Building Bazley's bound for ¹Σ⁺, ³Σ⁺ and ³Π in BHe₂⁷⁺ (line with spacings R and 3R/2, R = 0.8 bohr)

Two electrons move in the continuum around fixed nuclei: He(1), He(2) and B lie on a line in that order, with spacings R and 3R/2, where R = 0.8. In atomic units Ĥ = h₁ + h₂ + 1/r₁₂, with h = −∇²/2 − 2/r_He(1) − 2/r_He(2) − 5/r_B. Energies omit the nuclear repulsion, 4/0.8 + 10/1.2 + 10/2 ≈ 18.333. The point group is C∞v, of whose rotations about the z axis only multiples of 45° are used to sort the states. In each of the sectors ¹Σ⁺ (totally symmetric), ³Σ⁺ and ³Π (transforming like x), the levels are E₀ ≤ E₁ ≤ …, with each multiplet counted once. Which configurations carry the lower bound on E₀?

Bounds are rounded outwards (lower ones down, upper ones up). Gaps and percentages come from the printed numbers.

The states of h below −2.14 are counted by the eigenvalues above 1 of its Birman–Schwinger kernel. Expanding that in 1950 Sturmians, with a bound on the rest, shows that eigenvalue number 26 is at most 0.977, so there are only 25: 9×σ + 5×π + 2×δ + φ. Gaussian orbitals |i⟩ approximate those, and 3×σ + 2×π more, marked °, allow for correlation. Bounds on their residuals prove h ≥ Σ eᵢ|i⟩⟨i| − 2.14(1 − P), where P projects on all 32. These are the main ones used below, with their radius about the centre of charge, their mean inverse distance from each kind of centre (which shows where they sit) and their e:

orbital | √⟨r²⟩ | ⟨1/r_He(1)⟩ | ⟨1/r_He(2)⟩ | ⟨1/r_B⟩ | e
1σ | 0.778 | 0.50 | 0.85 | 4.99 | −15.184
2σ | 0.862 | 1.38 | 2.30 | 0.90 | −8.422
3σ | 1.20 | 1.75 | 1.21 | 0.98 | −6.058
1π | 1.11 | 0.57 | 0.87 | 1.25 | −5.696
4σ | 1.5 | 0.41 | 0.60 | 1.32 | −5.031
2π | 1.4 | 0.82 | 0.93 | 0.79 | −4.219
5σ | 1.5 | 0.89 | 1.28 | 0.84 | −4.181
6σ | 1.7 | 0.92 | 0.79 | 0.80 | −3.354
3π | 2.2 | 0.43 | 0.56 | 0.63 | −3.029
4π | 2.0 | 0.66 | 0.61 | 0.61 | −2.754
8σ | 2.7 | 0.32 | 0.41 | 0.64 | −2.671
10σ° | 1.6 | 1.45 | 1.54 | 2.07 | −1.523
6π° | 1.6 | 0.68 | 1.19 | 1.01 | −1.398
7π° | 1.5 | 0.54 | 0.85 | 2.13 | −0.540
12σ° | 1.6 | 0.46 | 0.68 | 3.79 | −0.337

Without repulsion a configuration has its bare energy, the sum of its e. A state with an electron outside P is only known to lie above −15.184 − 2.14 = −17.324, a ceiling on every bound from these orbitals. Bazley's projection restores part of the repulsion: by Cauchy–Schwarz, 1/r₁₂ is at least the operator that is (Q r₁₂ Q)⁻¹ on a set Q of configurations and 0 elsewhere, so that replacement lowers every level. A bound is set either by an eigenvalue of the matrix inside Q or by something left outside. Q starts from the lowest configuration. Each later step adds the lowest one outside if that holds the bound down, and otherwise the one that gains most at that step. The first few give a certificate: with their bare energies D on a diagonal and a rounded matrix M ≥ Q r₁₂ Q, completing squares in D + M⁻¹ − x leaves as many negative ones as there are eigenvalues below x. That is done with the exact M⁻¹ and shown rounded, without terms under 0.0005, and rounding M and x can leave it a little below the table's row for the same configurations. The conclusions use each table's last row, and not these short certificates.

¹Σ⁺ has 12·13/2 (σ⊗σ) + 7·8/2 (π⊗π) + 2·3/2 (δ⊗δ) + 1·2/2 (φ⊗φ) = 110 configurations. From above, 128 correlated Gaussians give −27.4102, which leaves 2.9578 to recover from bare (1σ)².

added to Q | its bare energy | bound set by | E₀ ≥ | recovered
(1σ)² | −15.184 − 15.184 = −30.368 | Q's matrix | −28.094 | 76.9%
1σ 4σ | −15.184 − 5.031 = −20.215 | Q's matrix | −28.045 | 78.5%
1σ 12σ° | −15.184 − 0.337 = −15.521 | Q's matrix | −27.992 | 80.3%
1σ 8σ | −15.184 − 2.671 = −17.855 | Q's matrix | −27.950 | 81.7%
1σ 10σ° | −15.184 − 1.523 = −16.707 | Q's matrix | −27.925 | 82.6%
1σ 6σ | −15.184 − 3.354 = −18.538 | Q's matrix | −27.908 | 83.2%
1σ 3σ | −15.184 − 6.058 = −21.242 | Q's matrix | −27.889 | 83.8%
all 110 |  | Q's matrix | −27.720 | 89.5%

For the first three, with x = −27.999:

rows of M | rows of M⁻¹, to four decimals | diagonal of D + M⁻¹ − x
0.441  −0.107  −0.080 | 2.3833  0.2783  0.2655 | 0.0143
−0.107  1.109  −0.202 | 0.2783  0.9714  0.2349 | 8.7554
−0.080  −0.202  0.930 | 0.2655  0.2349  1.1491 | 13.6271

The quadratic form is about 13.627(v₃ + 0.019v₁ + 0.017v₂)² + 8.751(v₂ + 0.031v₁)² + 0.0005v₁². Outside Q nothing is below 1σ 2σ at −23.606, so E₀ ≥ −27.999, against the table's −27.992.

³Σ⁺ has 12·11/2 (σ⊗σ) + 7·6/2 (π⊗π) + 2·1/2 (δ⊗δ) = 88 configurations. From above, 256 correlated Gaussians give −22.7986, which leaves 0.8074 to recover from bare 1σ 2σ.

added to Q | its bare energy | bound set by | E₀ ≥ | recovered
1σ 2σ | −15.184 − 8.422 = −23.606 | Q's matrix | −22.877 | 90.3%
1σ 3σ | −15.184 − 6.058 = −21.242 | Q's matrix | −22.841 | 94.7%
1σ 6σ | −15.184 − 3.354 = −18.538 | Q's matrix | −22.838 | 95.1%
2σ 4σ | −8.422 − 5.031 = −13.453 | Q's matrix | −22.835 | 95.5%
2σ 3σ | −8.422 − 6.058 = −14.480 | Q's matrix | −22.833 | 95.7%
2σ 12σ° | −8.422 − 0.337 = −8.759 | Q's matrix | −22.831 | 96.0%
2σ 5σ | −8.422 − 4.181 = −12.603 | Q's matrix | −22.829 | 96.2%
all 88 |  | Q's matrix | −22.814 | 98.1%

For the first three, with x = −22.839:

rows of M | rows of M⁻¹, to four decimals | diagonal of D + M⁻¹ − x
1.372  −0.373  −0.066 | 0.7854  0.1978  0.0584 | 0.0184
−0.373  1.571  −0.304 | 0.1978  0.7065  0.1188 | 2.3035
−0.066  −0.304  1.918 | 0.0584  0.1188  0.5422 | 4.8432

The quadratic form is about 4.843(v₃ + 0.012v₁ + 0.025v₂)² + 2.301(v₂ + 0.085v₁)² + 0.0010v₁². Outside Q nothing is below 1σ 4σ at −20.215, so E₀ ≥ −22.839, against the table's −22.838.

³Π has 12·7 (σ⊗π) + 7·2 (π⊗δ) + 2·1 (δ⊗φ) = 100 configurations. From above, 256 correlated Gaussians give −19.8232, which leaves 1.0568 to recover from bare 1σ 1π.

added to Q | its bare energy | bound set by | E₀ ≥ | recovered
1σ 1π | −15.184 − 5.696 = −20.880 | Q's matrix | −19.944 | 88.6%
1σ 3π | −15.184 − 3.029 = −18.213 | Q's matrix | −19.926 | 90.3%
1σ 2π | −15.184 − 4.219 = −19.403 | Q's matrix | −19.911 | 91.7%
1σ 6π° | −15.184 − 1.398 = −16.582 | Q's matrix | −19.901 | 92.6%
1σ 7π° | −15.184 − 0.540 = −15.724 | Q's matrix | −19.892 | 93.5%
1σ 4π | −15.184 − 2.754 = −17.938 | Q's matrix | −19.886 | 94.1%
1π 4σ | −5.696 − 5.031 = −10.727 | Q's matrix | −19.880 | 94.6%
all 100 |  | Q's matrix | −19.848 | 97.7%

For the first three, with x = −19.912:

rows of M | rows of M⁻¹, to four decimals | diagonal of D + M⁻¹ − x
1.069  −0.232  −0.257 | 0.9914  0.1001  0.1422 | 0.0234
−0.232  2.030  0.188 | 0.1001  0.5079  −0.0421 | 2.2069
−0.257  0.188  1.659 | 0.1422  −0.0421  0.6296 | 1.1386

The quadratic form is about 2.207(v₂ + 0.045v₁ − 0.019v₃)² + 1.138(v₃ + 0.127v₁)² + 0.0006v₁². Outside Q nothing is below 1σ 4π at −17.938, so E₀ ≥ −19.912, against the table's −19.911.

Taking out of the full Q every configuration with an orbital of one symmetry lowers the bounds by:

orbitals | ¹Σ⁺ | ³Σ⁺ | ³Π
σ | 2.648 (to bare (1σ)²) | 0.792 (to bare 1σ 2σ) | 1.032 (to bare 1σ 1π)
π | 0.060 | 0.003 | 1.032 (to bare 1σ 1π)
δ | under 0.001 | under 0.001 | 0.003
φ | under 0.001 | unused | under 0.001

The full bounds took 41 s. In the vector that attains each (uncertified), the slack comes from the projected repulsion and from replacing h by e. Those two parts reach from the unrounded bound up to that vector's own true energy, and so need not add up to the gap to the Gaussians' upper bound. That gap is also given relative to the ionization energy (the ion's ground energy, from a separate trial function, less this level's upper bound: −15.182 + 27.410 = 12.228 for ¹Σ⁺, −15.182 + 22.798 = 7.616 for ³Σ⁺, −15.182 + 19.823 = 4.641 for ³Π).

sector | leading weights | true − projected repulsion | ⟨h₁ + h₂⟩ − bare | gap
¹Σ⁺ | (1σ)² 0.993, 1σ 4σ 0.0020, 1σ 2σ 0.0015 | 2.8932 − 2.5724 = 0.3208 | 0.0163 | 0.3098 (2.5%)
³Σ⁺ | 1σ 2σ 0.990, 1σ 3σ 0.0088, 1σ 6σ 0.00016 | 0.7770 − 0.7681 = 0.0089 | 0.0077 | 0.0154 (0.20%)
³Π | 1σ 1π 0.964, 1σ 2π 0.027, 1σ 3π 0.0046 | 0.9863 − 0.9646 = 0.0217 | 0.0094 | 0.0248 (0.53%)